The first gap of a non-separable two-dimensional optical lattice, without searching the zone

An atom in the infinite continuum has H = −(∂x² + 1.5∂y²) + V, of period 2π in each coordinate, with

V = −0.6 C₁ − C₂ − 0.5 C₃ − 0.5 C₄
C₁ = cos x
C₂ = cos y
C₃ = cos x cos y
C₄ = cos x cos 2y

All quantities are dimensionless, and Eₙ(k) is the nth Bloch level. Bound Δ = min E₂(k) − max E₁(k).

Bounds are rounded outwards (lower ones down, upper ones up). Percentages and bounds on Δ come from the printed numbers.

First compare with separable potentials. For factors in [−1, 1], a product falls short of 1 by at most the sum of their shortfalls, and is at most the mean of their squares. Both bounds are exact at the origin:

−1 + cos x + cos y ≤ C₃ ≤ 1/2 + (1/4) cos 2x + (1/4) cos 2y
−1 + cos x + cos 2y ≤ C₄ ≤ 1/2 + (1/4) cos 2x + (1/4) cos 4y
V ≥ V₋ = −0.5 − 0.6 cos x − 0.25 cos 2x − cos y − 0.125 cos 2y − 0.125 cos 4y
V ≤ V₊ = 1 − 1.6 cos x − 1.5 cos y − 0.5 cos 2y

Their bands are sums of one-dimensional bands, whose edges are periodic or antiperiodic levels. Leaving out the constants:

axis | V₋: band 1 starts above | V₋: band 2 starts above | V₊: band 1 ends below
x | −0.191 | 0.527 | −0.768
y | −0.303 | 0.798 | −0.643

So E₁ ≤ 1 − 0.768 − 0.643 = −0.411 and, exciting along x, E₂ ≥ −0.5 + 0.527 − 0.303 = −0.276. That proves Δ ≥ 0.135.

Next put walls at x, y = ±π. Every Bloch state is allowed by free (Neumann) walls, and every state within hard (Dirichlet) walls obeys any Bloch condition. So at all k, E₂ is at least the second free level N₂, and E₁ at most the first hard level D₁. The box's states separate by parity. Term by term, V ≥ v = −(0.6×1 + 1×1 + 0.5×1 + 0.5×1) = −2.6.

The factor cosⁿ(x/2) vanishes on the walls, and has ⟨−∂x²⟩ = n²/(8n − 4) and ⟨cos hx⟩ = n!²/[(n − h)!(n + h)!]. The product with n = 2 and 2 has kinetic energy 1/3 + 1/2, and ⟨C₁⟩ = 2/3, ⟨C₂⟩ = 2/3, ⟨C₃⟩ = 4/9 and ⟨C₄⟩ = 1/9. So D₁ ≤ −0.511, which with the bound from V₋ gives Δ ≥ 0.235.

N₂ is the least of the second all-even free level and the other parities' lowest ones. To see how one is bounded, take the lowest that is odd only in x.

function | kinetic energy t | mean square
f₁ = sin(x/2) | 0.25 | 1/2
f₂ = sin(x/2) cos y | 1.75 | 1/4
f₃ = sin(3x/2) | 2.25 | 1/2
f₄ = sin(3x/2) cos y | 3.75 | 1/4
f₅ = sin(x/2) cos 2y | 6.25 | 1/4
f₆ = sin(3x/2) cos 2y | 8.25 | 1/4
f₇ = sin(x/2) cos 3y | 13.75 | 1/4
f₈ = sin(3x/2) cos 3y | 15.75 | 1/4

C₁f₁ = −(1/2) f₁ + (1/2) f₃
C₂f₁ = f₂
C₃f₁ = −(1/2) f₂ + (1/2) f₄
C₄f₁ = −(1/2) f₅ + (1/2) f₆
Vf₁ = 0.3 f₁ − 0.75 f₂ − 0.3 f₃ − 0.25 f₄ + 0.25 f₅ − 0.25 f₆
C₁f₂ = −(1/2) f₂ + (1/2) f₄
C₂f₂ = (1/2) f₁ + (1/2) f₅
C₃f₂ = −(1/4) f₁ + (1/4) f₃ − (1/4) f₅ + (1/4) f₆
C₄f₂ = −(1/4) f₂ + (1/4) f₄ − (1/4) f₇ + (1/4) f₈
Vf₂ = −0.375 f₁ + 0.425 f₂ − 0.125 f₃ − 0.425 f₄ − 0.375 f₅ − 0.125 f₆ + 0.125 f₇ − 0.125 f₈

Orthogonal to f₁ and f₂, H ≥ t + v ≥ 2.25 − 2.6 = −0.35. So E = −0.5 is a lower bound if the Schur complement of H − E on f₁ and f₂ is nonnegative. Each other function lowers that by at most the product of its couplings over t + v − E, which leaves 1/2 × [[a, b], [b, c]], with
a = 1.05 − 0.09/0.15 − 0.03125/1.65 − 0.03125/4.15 − 0.03125/6.15 ≥ 0.418
c = 1.3375 − 0.015625/0.15 − 0.0903125/1.65 − 0.0703125/4.15 − 0.0078125/6.15 − 0.0078125/11.65 − 0.0078125/13.65 ≥ 1.159
|b| = |−0.375 − 0.0375/0.15 − 0.053125/1.65 + 0.046875/4.15 − 0.015625/6.15| ≤ 0.649
As a > 0 and ac ≥ b², this level is at least −0.5. That is no better than the −0.276 from V₋.

In large bases of sines and cosines, Ritz's method and a Schur complement, with V ≥ −2.6 on the omitted functions, give:

walls | first function | its energy | lowest level | second level
free | 1 | 0 | [−0.653, −0.652] | [0.877, 0.878]
free | sin(y/2) | 0.875 | [0.708, 0.709] | –
free | sin(x/2) | 0.55 | [0.26668, 0.26669] | –
free | sin(x/2) sin(y/2) | 1.3 | [1.187, 1.188] | –
hard | cos(x/2) cos(y/2) | −0.3 | [−0.56852, −0.56851] | –

So N₂ ≥ 0.26668, from the sin(x/2) level, D₁ ≤ −0.56851, and Δ ≥ 0.83519. Conversely, E₂ ≤ 0.26669 at k = (1/2, 0) and E₁ ≥ −0.56852 at (1/2, 1/2), so Δ ≤ 0.83521. Reflected in the walls, a box's states are Bloch states, and here the walls lose nothing within the precision. Smaller bases, with at least one function for each level, fall short of that upper bound on Δ as follows.

kinetic energy up to | free functions | N₂ ≥ | D₁ ≤ | Δ ≥ | relative shortfall | time
1 | 5 | −1.26 | −0.29 | −0.97 | 216% | 19 ms
2.5 | 10 | −0.01 | −0.29 | 0.28 | 66% | 41 ms
5 | 17 | 0.261 | −0.530 | 0.791 | 5.3% | 29 ms
10 | 33 | 0.2665 | −0.5652 | 0.8317 | 0.42% | 18 ms
20 | 60 | 0.26668 | −0.56842 | 0.83510 | 0.013% | 45 ms

Moving one pair of walls to 0 and 2π gives N₂ ≥ −0.619 and D₁ ≤ 0.379 for x; N₂ ≥ −0.599 and D₁ ≤ 0.824 for y. Each of these fails to separate the bands.